Choosing moments to bound the energy of adenine in the extended Hubbard model

The molecule is C₅H₅N₅, with the SMILES Nc1ncnc2[nH]cnc12. Its 10 heavy atoms, numbered in that order, have one π orbital each, and the 11 bonds are 1–2–…–10, 2–10 and 6–10. The Hamiltonian is H = −t Σ hᵢⱼ + Σ εᵢnᵢ + U Σ nᵢ↑nᵢ↓ + V Σ (nᵢ − zᵢ)(nⱼ − zⱼ), where hᵢⱼ = Σσ (c†ᵢσ cⱼσ + h.c.) hops along a bond. Here t = 1, U = 4 and V = 1 on the bonds, so energies are in units of t. The site energy εᵢ is −3.5 on nitrogens 1 and 7, −0.5 on nitrogens 3, 5 and 9, and 0 elsewhere. The core charge zᵢ is 2 on atoms 1 and 7, and 1 elsewhere.

E₀ is the lowest energy of this finite lattice model with 12 π electrons. Which of nine families of constraints raise a lower bound on it most cheaply?

Bounds are rounded outwards (lower ones down, upper ones up). Unless stated otherwise, gaps and percentages come from the printed numbers.

The Hückel levels are −4.0686, −3.8111, −2.1145, −1.6350, −1.1556, −0.7019, 0.7475, 0.9541, 1.2340 and 2.0511, so 12 free electrons close a shell below a gap of 1.4494, at a total of −26.97. With the interaction, the best determinant found, which breaks spin symmetry with |n↑ − n↓| up to 0.59, gives E₀ ≤ −13.384, and a Lanczos vector of spin 0 over 44,100 determinants gives E₀ ≤ −14.417. Their difference, 1.033, serves as the correlation energy.

A ground state makes the matrix ⟨A†B⟩ positive semidefinite for A, B in any list of operators, and has ⟨A†(Σnᵢ − 12)⟩ = 0, so the least ⟨H⟩ under these conditions is a lower bound. The first list has 1, cᵢσ, nᵢ, nᵢ↑nᵢ↓, cᵢ↑cᵢ↓, the spins Sᵢ and their adjoints. Averaging over spin rotations leaves 335 unknown moments, and the bound is −19.104. No state has the optimal moments found. They make atom 4 empty, single and double with probabilities p₀ = 0.000, p₁ = 0.976 and p₂ = 0.024, for which Cauchy–Schwarz limits √(⟨h₃₄⟩² + ⟨h₄₅⟩²) to √(8p₁)(√p₀ + √p₂) = 0.43, yet they have √(1.266² + 1.390²) = 1.88.

At atom 2 the equations of motion are
  [c₂↑, H] = −c₁↑ − c₃↑ − c₁₀↑ + 4n₂↓c₂↑ + φc₂↑,
  [n₂↓c₂↑, H] = 4n₂↓c₂↑ + φn₂↓c₂↑ − (n₂↓c₁↑ − S⁻₂c₁↓ + c†₁↓c₂↑c₂↓) − (n₂↓c₃↑ − S⁻₂c₃↓ + c†₃↓c₂↑c₂↓) − (n₂↓c₁₀↑ − S⁻₂c₁₀↓ + c†₁₀↓c₂↑c₂↓),
where φ = (n₁ − 2) + (n₃ − 1) + (n₁₀ − 1) is the potential of the other atoms.
They suggest some of these nine candidates, each taken together with adjoints, spin-rotated images and i ↔ j:
- Hubbard operators: nᵢ↓cᵢ↑ on the 10 atoms
- bond hops: c†ᵢσ cⱼσ′ on the 11 bonds
- spin-dressed electrons: Sᶻᵢcⱼ↑ + S⁻ᵢcⱼ↓ on the 11 bonds
- charge-dressed electrons: nᵢcⱼ↑ on the 11 bonds
- assisted hops: Σσ (nᵢ,−σ − ½)c†ᵢσ cⱼσ on the 11 bonds
- distant charge dressings: nᵢcₖ↑ on the 15 pairs i, k two bonds apart
- distant pairs: cᵢσ cₖσ′ on the 15 pairs i, k two bonds apart
- three-site density matrices: ρ ⪰ 0 on the 15 connected triples
- stationarity conditions: ⟨[H, A†B]⟩ = 0, true of any eigenstate, for A and B of the form cᵢ↑ or nᵢ↓cᵢ↑

Each round tries every candidate left. The table gives the share of the remaining gap that it closes, and in brackets the moments that it adds. Of those that close at least 2% and a third of the round's largest share, the best per added moment is kept. A row ends when its family is kept, and too large means over 3500 moments. We stop after five rounds. Figures for sets whose bounds aren't printed use unrounded values.

candidate | round 1 | round 2 | round 3 | round 4 | round 5
Hubbard operators | 55% (135)
bond hops | 79% (491) | 62% (469) | 5% (424) | 5% (379) | 6% (334)
spin-dressed electrons | 0% (414) | 8% (557) | 40% (892)
charge-dressed electrons | 43% (414) | 74% (557)
assisted hops | 30% (870) | 10% (822) | 1% (762) | 0% (717) | 1% (552)
distant charge dressings | 6% (655) | 51% (820) | 26% (1138) | 31% (1568) | too large
distant pairs | 0.2% (360) | 0% (330) | 0% (330) | 0.3% (330) | 0% (315)
three-site density matrices | 69% (1098) | 57% (1020) | 24% (855) | 16% (675)
stationarity conditions | 0% (180) | 0% (180) | 2% (128) | 2% (128) | 3% (100)

round | added | moments | largest block | seconds for the kept set | E₀ ≥ | gap/correlation energy
1 | Hubbard operators | 470 | 20 | 0.3 | −16.529 | 204%
2 | charge-dressed electrons | 1027 | 42 | 1.6 | −14.961 | 53%
3 | spin-dressed electrons | 1919 | 64 | 7.0 | −14.745 | 32%
4 | three-site density matrices | 2594 | 64 | 19 | −14.693 | 27%
5 | stationarity conditions | 2694 | 64 | 22 | −14.684 | 26%

The distant charge dressings work together with the Hubbard operators: they raise the bound by 0.299 in round 1, but by 1.071 in round 2. Once the charge-dressed electrons are in, the gain from bond hops falls from 1.313 to 0.026. Leaving one family out of the final set multiplies its gap by 2.6 (Hubbard operators), 2.4 (charge-dressed electrons), 1.49 (spin-dressed electrons), 1.20 (three-site density matrices) and 1.03 (stationarity conditions).

Here are some uncertified moments of the optima found, beside the trial state's. Spin correlations are left out where the energy needn't fix them yet.

moment | round 1 | round 2 | round 5 | trial state
⟨n₁⟩ | 1.851 | 1.884 | 1.895 | 1.886
⟨n₂⟩ | 0.982 | 0.988 | 0.981 | 0.973
⟨n₃⟩ | 1.152 | 1.125 | 1.128 | 1.134
⟨n₄⟩ | 0.969 | 0.974 | 0.954 | 0.950
⟨n₅⟩ | 1.133 | 1.109 | 1.113 | 1.116
⟨n₁↑n₁↓⟩ | 0.851 | 0.885 | 0.896 | 0.887
⟨n₂↑n₂↓⟩ | 0.170 | 0.142 | 0.148 | 0.153
⟨n₃↑n₃↓⟩ | 0.247 | 0.207 | 0.215 | 0.226
⟨n₄↑n₄↓⟩ | 0.146 | 0.117 | 0.116 | 0.124
⟨n₅↑n₅↓⟩ | 0.230 | 0.190 | 0.203 | 0.212
⟨h₁₂⟩ | 0.759 | 0.669 | 0.638 | 0.667
⟨h₂₃⟩ | 1.221 | 1.140 | 1.169 | 1.196
⟨h₂,₁₀⟩ | 1.037 | 0.949 | 0.967 | 0.963
⟨h₃₄⟩ | 1.202 | 1.120 | 1.098 | 1.092
⟨h₄₅⟩ | 1.286 | 1.172 | 1.204 | 1.243
⟨S₁·S₂⟩ | – | – | −0.030 | −0.037
⟨S₂·S₃⟩ | – | – | −0.286 | −0.281
⟨S₂·S₁₀⟩ | – | – | −0.200 | −0.182
⟨S₃·S₄⟩ | – | – | −0.266 | −0.246

The mean occupations per one-electron orbital, each rounded on its own, are:

level | round 1 | round 2 | round 5 | trial state
−4.0686 | 1.958 | 1.966 | 1.964 | 1.965
−3.8111 | 1.972 | 1.982 | 1.985 | 1.982
−2.1145 | 1.980 | 1.946 | 1.927 | 1.925
−1.6350 | 1.943 | 1.887 | 1.883 | 1.882
−1.1556 | 1.897 | 1.785 | 1.827 | 1.849
−0.7019 | 1.828 | 1.674 | 1.760 | 1.817
0.7475 | 0.191 | 0.323 | 0.250 | 0.207
0.9541 | 0.120 | 0.233 | 0.188 | 0.163
1.2340 | 0.082 | 0.147 | 0.135 | 0.132
2.0511 | 0.031 | 0.056 | 0.082 | 0.078

With the multipliers checked in interval arithmetic, the families kept give −14.684 ≤ E₀ ≤ −14.417. For other values of V, here is the bracket with the first list and Hubbard operators, and the share of it that one more family closes.

V | 0 | 0.5 | 2 | 4
E₀ ≤ | −13.335 | −13.825 | −16.192 | −27.489
E₀ ≥ | −14.052 | −15.147 | −20.525 | −33.560
bond hops | 5% | 45% | 74% | 52%
spin-dressed electrons | 57% | 23% | 2% | 5%
charge-dressed electrons | 27% | 62% | 76% | 79%
assisted hops | 2% | 11% | 6% | 4%
distant charge dressings | 4% | 36% | 66% | 57%
distant pairs | 0% | 0% | 0% | 0%
three-site density matrices | 27% | 51% | 59% | 81%
stationarity conditions | 5% | 0% | 0% | 0%